One qubit and one mode with transverse coupling

With Pauli matrices X, Y, Z and an untruncated oscillator a, in units of a's quantum,
H = 0.25Z + a†a + 0.5X(a + a†).
Bound the ground energy E from below, by sums of squares and by constraints on the ground state's moments.

Bounds are rounded outwards (lower ones down, upper ones up). Gaps and percentages come from the printed numbers, unless stated otherwise.

H is real and commutes with Z(−1)^(a†a). A Ritz state with up to 8 quanta gives E ≤ −0.42599622, which is S ≈ 0.176 below the uncoupled level at −0.250. Dropping the square A†A with A = 0.5X + a leaves −0.25 + 0.25Z, so E ≥ −0.5000, a gap of 0.42 S.

Any other squares A†A may be dropped too, if what remains acts on the qubit alone. Letting A combine a, a† and qubit operators of the same symmetry gives −0.4367, closing 86% of that gap. Further terms in A, the best pair first:
Za and Za†: −0.42686, 99% closed.

Rounded, such a certificate is H = R + Σ Qᵢⱼvᵢ†vⱼ, with Q positive semidefinite and given by its lower triangle:
v = (X, iY, a, a†, Za, Za†),
Q = [0.202; −0.137, 0.202; 0.214, −0.036, 0.487; 0.036, −0.036, 0, 0.013; −0.036, 0.214, 0.012, 0, 0.487; −0.036, 0.036, 0, −0.012, 0, 0.013].
Expanding reproduces H's terms with oscillators, here up to adjoints:
Xa: 0.214 + 0.036 + 0.214 + 0.036 = 0.5
a†a: 0.487 + 0.013 + 0.487 + 0.013 = 1
iYa: 0.036 − 0.036 + 0.036 − 0.036 = 0
Za†a: 2·0.012 − 2·0.012 = 0
What remains is R = −0.43, so E ≥ −0.43. This short version closes 95% of the first gap.

Allowing every A that is linear in the oscillator is the same as minimizing ⟨H⟩ over moments of degree 2 with all ⟨A†A⟩ ≥ 0, and gives −0.42686. An eigenstate also has ⟨[H, O]⟩ = 0, which that optimum violates. For example, with shares from unrounded bounds:
[H, Xa] = −0.5 − Xa + 0.5iYa has the mean 0.0057. Imposed alone, it closes 3.1% of what is left.
[H, iYa] = −0.5Z + 0.5Xa − iYa − Za² − Za†a has the mean 0.0057. Imposed alone, it closes under 1% of what is left.
A ground state has ⟨O†[H, O]⟩ ≥ 0 as well, since O cannot lower its energy. One case limits the fourth moment:
O = a²: ⟨Xa†²a + 2a†²a²⟩ ≤ 0.

In the table O runs over the products whose commutator fits the degree, and ⟨Oᵢ†[H, Oⱼ]⟩ is a positive matrix.
constraints | moments | lower bound | gap/S | time
degree 2: squares | 7 | −0.42686 | 0.0049 | 7 ms
and [H, O] | 7 | −0.42670 | 0.0040 | 8 ms
and O†[H, O] | 7 | −0.42670 | 0.0040 | 10 ms
degree 4: squares alone | 17 | −0.42686 | 0.0049 | 20 ms
and O†[H, O] for O = a² | 17 | −0.4259997 | 2.0e-5 | 10 ms
and [H, O] | 17 | −0.4259992 | 1.7e-5 | 20 ms
and O†[H, O] | 17 | −0.42599624 | 1.1e-7 | 40 ms
Squares of degree 4 alone gain nothing, as their quartic terms cannot cancel. The solver's residuals are bounded with the ground state's ‖aᵏψ‖ ≤ 0.5ᵏ, which follows from taking those powers for O. Maximizing ⟨H⟩ under the last row's constraints gives E ≤ −0.4259962 with no trial state.

With ⟨H⟩ held below the Ritz bound, the sixth row encloses these moments of the equal mixture of ground states:
moment | first row's optimum (uncertified) | proved
⟨Z⟩ | −0.780 | [−0.7811, −0.7810]
⟨Xa⟩ | −0.376 | [−0.3707, −0.3706]
⟨a²⟩ | 0.188 | [0.1853, 0.1854]
⟨a†a⟩ | 0.144 | [0.1398, 0.1399]